³⁷Ar in the s1/2–d3/2 shell model with a Gaussian force, spin 5/2

³⁷Ar is modelled as four protons and five neutrons outside an inert ²⁸Si core, in the finite basis of the orbits 1s1/2 and 0d3/2 at ε = 0 and 1.3 MeV. They interact only through the force v exp(−r₁₂²/(0.8 b)²), for oscillator orbitals of length b, with v = −48, −32, 0 and 0 MeV in triplet-even, singlet-even, triplet-odd and singlet-odd states. Bound E, the lowest of the 5 levels with spin I = 5/2.

After allowing for any numerical error, bounds are rounded outwards (lower ones down, upper ones up). Gaps come from the printed numbers.

Diagonal elements of the interaction V, in MeV:
s1/2–s1/2, J = 0, 1: −1.65, −2.47
s1/2–d3/2, J = 1, 2: −2.08, −1.25 (T = 0) and 0, −0.56 (T = 1)
d3/2–d3/2, J = 0…3: −1.25, −1.37, −0.33, −1.87
Between J = 0 pairs in s1/2, d3/2, V ≈ [−1.65, −0.49; −0.49, −1.25].

Average over all determinants of protons (s1/2)² (d3/2)², neutrons (s1/2)² (d3/2)³. Pair counts times means of the unrounded V, isospin 0 then 1, are 3·(−2.470) + 3·(−1.646) for s1/2–s1/2, 5·(−1.562) + 15·(−0.347) for s1/2–d3/2 and 3.75·(−1.722) + 6.25·(−0.484) for d3/2–d3/2. With Σε = 6.5, this centroid, taken without regard to spin, is −28.35.

H is the sum over 36 pairs of V + (ε₁ + ε₂)/8, whose lowest eigenvalues, with their (J, T), are at least −2.655 (1, 0), −2.306 (1, 0), −1.897 (0, 1) and −1.549 (3, 0). So E ≥ 36·(−2.655) ≥ −95.58. By Sasaki's bound one pair state holds at most (9 − 1)/2 = 4 pairs, so filling the multiplets gives E ≥ 12·(−2.655) + 12·(−2.306) + 12·(−1.897) ≥ −82.30.

Minimizing ⟨H⟩ over two-body density matrices that obey necessary conditions gives a lower bound. Coupled to good angular momentum, the matrix has 15 entries, with ⟨I²⟩ = 35/4 (which fixes the spin only on average) and ⟨T²⟩ ≥ 3/4. D, Q and G require ⟨O†O⟩ ≥ 0 for O = aa, a†a† and a†a, and T1 and T2 require ⟨O†O + OO†⟩ ≥ 0 for a†a†a† and a†a†a, in blocks labelled by the rank and isospin of O. Where a row's optimum clearly violates a block not yet imposed, one is named.
conditions | blocks, largest size | E ≥ | gap | violated eigenvalue | time
D | 6, 3 | −66.29 | 1365% | G(1, 0): −9.1 | 10 ms
DQ | 12, 3 | −29.85 | 54% | G(1, 0): −0.0076 | 10 ms
DG | 14, 4 | −30.19 | 66% | Q(1, 0): −0.095 | 20 ms
DQG | 20, 4 | −29.80 | 52% | T2(3/2, 1/2): −0.12 | 20 ms
+T1 | 27, 5 | −29.63 | 46% | T2(3/2, 1/2): −0.023 | 30 ms
+T2 | 36, 17 | −29.56 | 44% | – | 60 ms
From above, diagonalization (7 states, 10 ms) gives −28.35. So −29.56 ≤ E ≤ −28.35 MeV, with the lower bound from the +T2 row, whose own certificate isn't printed. Gaps to that upper bound are shares of 2.78 MeV, the depth of V's lowest eigenvalue.

In the trial state, the DQG certificate's squares make up its gap of 1.45 MeV (Q 91%, G 9%). Of its 8 G blocks, this matters most. Listed, from unrounded values, are the lowest eigenvalue at the DQ optimum, the MeV lost if the block is dropped, its squares' value in the trial state, and the main transitions in its leading square.
block | eigenvalue | loss | value | transitions
(1, 0) | −0.01 | 0.032 | 0.13 | 96% d3/2→s1/2

The orbits' occupations (uncertified), and the number of pairs in the fullest J = 0 isotriplet:
optimum | s1/2 | d3/2 | pairs
DQ | 3.96 | 5.04 | 3.01
DQG | 3.98 | 5.02 | 2.99
+T1 | 3.94 | 5.06 | 2.96
+T2 | 3.95 | 5.05 | 2.96
diagonalization | 3.99 | 5.01 | 2.98

With ⟨H⟩ ≤ −28.34 (just above the upper bound) added, the last rung proves that the lowest state has, on average, 3.44 to 4.00 nucleons in s1/2 and 4.99 to 5.56 in d3/2.